Necessary and sufficient conditions for the well e^(−r) + e^(−3r/2) to bind

In the continuum in three dimensions, H = −∇² − g v(r) (ħ = 1, mass ½), with v(r) = e^(−r) + e^(−3r/2). For angular momenta ℓ = 0, 1, 2, 3, 5, 7 and 10, bound the coupling at which the first bound state appears.

Bounds and their coefficients are rounded outwards (lower bounds down, sufficient couplings up). The table of lower bounds and the errors come from the printed numbers.

With t = ln r and λ = ℓ + ½, a sector binds exactly when some w(t), which stands for √r times the radial function, has ∫(w′² + λ²w²) dt < g∫q w² dt, where q = r²v. Hölder's inequality and the sharp Sobolev inequality on the line then require g^p I(p) ≥ C(2λ)^(2p−1), with I(p) = ∫q^p dt and C = p^p Γ(p)²/((p − 1)^(p−1) Γ(2p)) (Glaser–Martin–Grosse–Thirring). p = 1 is Bargmann's condition.

I(1) = ∫ [r e^(−r) + r e^(−3r/2)] dr = 1 + 4/9 = 13/9 ≈ 1.44444, so g ≥ 18λ/13
I(5/4) = ∫ r^(3/2) (e^(−r) + e^(−3r/2))^(5/4) dr ≈ 1.19520, so g ≥ 2.2356λ^(6/5)
I(3/2) = ∫ r²(e^(−r) + e^(−3r/2))^(3/2) dr ≈ 1.01179, so g ≥ 2.5338λ^(4/3)
I(2) = ∫ [r³e^(−2r) + 2r³e^(−5r/2) + r³e^(−3r)] dr = 3/8 + 192/625 + 2/27 = 102097/135000 ≈ 0.756274, so g ≥ 2.6555λ^(3/2)
I(3) = ∫ [r⁵e^(−3r) + 3r⁵e^(−7r/2) + 3r⁵e^(−4r) + r⁵e^(−9r/2)] dr = 40/243 + 23040/117649 + 45/512 + 2560/177147 ≈ 0.462788, so g ≥ 2.4964λ^(5/3)
I(4) = ∫ [r⁷e^(−4r) + 4r⁷e^(−9r/2) + 6r⁷e^(−5r) + 4r⁷e^(−11r/2) + r⁷e^(−6r)] dr ≈ 0.301288, so g ≥ 2.3160λ^(7/4)
I(6) = ∫ [r¹¹e^(−6r) + 6r¹¹e^(−13r/2) + 15r¹¹e^(−7r) + 20r¹¹e^(−15r/2) + 15r¹¹e^(−8r) + 6r¹¹e^(−17r/2) + r¹¹e^(−9r)] dr ≈ 0.139443, so g ≥ 2.0718λ^(11/6)
p → ∞ is Hardy's bound. q peaks at r ≈ 1.74, where dq/dr = −r(r − 2)e^(−r) − r(3r − 4)e^(−3r/2)/2 vanishes, and q ≤ 1073/1423 gives g ≥ 1.3261λ².

The resulting lower bounds on g are:
ℓ | p = 1 | 5/4 | 3/2 | 2 | 3 | 4 | 6 | ∞
0 | 0.692 | 0.973 | 1.0055 | 0.938 | 0.786 | 0.688 | 0.581 | 0.331
1 | 2.07 | 3.63 | 4.35 | 4.878 | 4.906 | 4.70 | 4.35 | 2.98
2 | 3.46 | 6.71 | 8.59 | 10.4 | 11.496 | 11.511 | 11.11 | 8.28
3 | 4.84 | 10.0 | 13.4 | 17.3 | 20.14 | 20.742 | 20.59 | 16.2
5 | 7.61 | 17.2 | 24.5 | 34.2 | 42.7 | 45.7 | 47.171 | 40.1
7 | 10.3 | 25.0 | 37.1 | 54.5 | 71.7 | 78.7 | 83.29 | 74.5
10 | 14.5 | 37.5 | 58.2 | 90.3 | 125 | 141 | 154.3 | 146

As v never rises, the s wave also needs √g ∫√v dr ≥ π/2 (Calogero–Cohn), and ∫√v dr ≈ 2.43790 gives g ≥ 0.41. Martin's s-wave condition is g² ∫v dr ∫r²v dr ≥ 1. Here ∫v dr = 1 + 2/3 = 5/3 ≈ 1.66667 and ∫r²v dr = 2 + 16/27 = 70/27 ≈ 2.59259, so g ≥ 0.48.

Any trial w gives a sufficient coupling, the left side's integral over the right's. Calogero's has a kink at r = R, and the Sobolev optimizers are smooth.
ℓ = 0: √min(r/R, R/r) with R = 1.6 gives 1/0.84997, or 1.18. √sech(ln(r/1.5)) gives (3π/8)/1.16431, or 1.0119.
ℓ = 1: min(r/R, R/r)^(3/2) with R = 1.7 gives 3/0.43394, or 6.92. sech²(3 ln(r/1.6)/4) gives (24/5)/0.954695, or 5.028.
ℓ = 2: min(r/R, R/r)^(5/2) with R = 1.7 gives 5/0.28304, or 17.7. sech³(5 ln(r/1.6)/6) gives (64/7)/0.787029, or 11.617.
ℓ = 3: min(r/R, R/r)^(7/2) with R = 1.7 gives 7/0.20808, or 33.7. sech³(7 ln(r/1.7)/6) gives (64/5)/0.613638, or 20.860.
ℓ = 5: min(r/R, R/r)^(11/2) with R = 1.7 gives 11/0.13506, or 81.5. sech⁵(11 ln(r/1.7)/10) gives (512/21)/0.515700, or 47.278.
ℓ = 7: min(r/R, R/r)^(15/2) with R = 1.7 gives 15/0.099693, or 150.5. sech⁸(15 ln(r/1.7)/16) gives (98304/2431)/0.479751, or 84.289.
ℓ = 10: min(r/R, R/r)^(21/2) with R = 1.7 gives 21/0.071482, or 294. sech⁸(21 ln(r/1.7)/16) gives (688128/12155)/0.353330, or 160.23.

A validated node count gives the true thresholds, and relative errors are measured from the middle of its interval. The table has them for the better upper bound and for the best finite p above. Its last columns share out the latter's loss, unless that is negligible, between the two inequalities, in the true state (uncertified).
ℓ | between | upper bound's error | p | its error | Hölder's share | Sobolev's
0 | 1.01082 and 1.01083 | 0.11% | 3/2 | 0.53% | 85% | 15%
1 | 4.9769 and 4.9770 | 1.0% | 3 | 1.4% | 63% | 37%
2 | 11.5717 and 11.5718 | 0.39% | 4 | 0.52% | 61% | 39%
3 | 20.8105 and 20.8106 | 0.24% | 4 | 0.33% | 62% | 38%
5 | 47.2361 and 47.2362 | 0.089% | 6 | 0.14% | 62% | 38%
7 | 84.2667 and 84.2668 | 0.026% | 6 | 1.2% | 53% | 47%
10 | 159.702 and 159.703 | 0.33% | 6 | 3.4% | 53% | 47%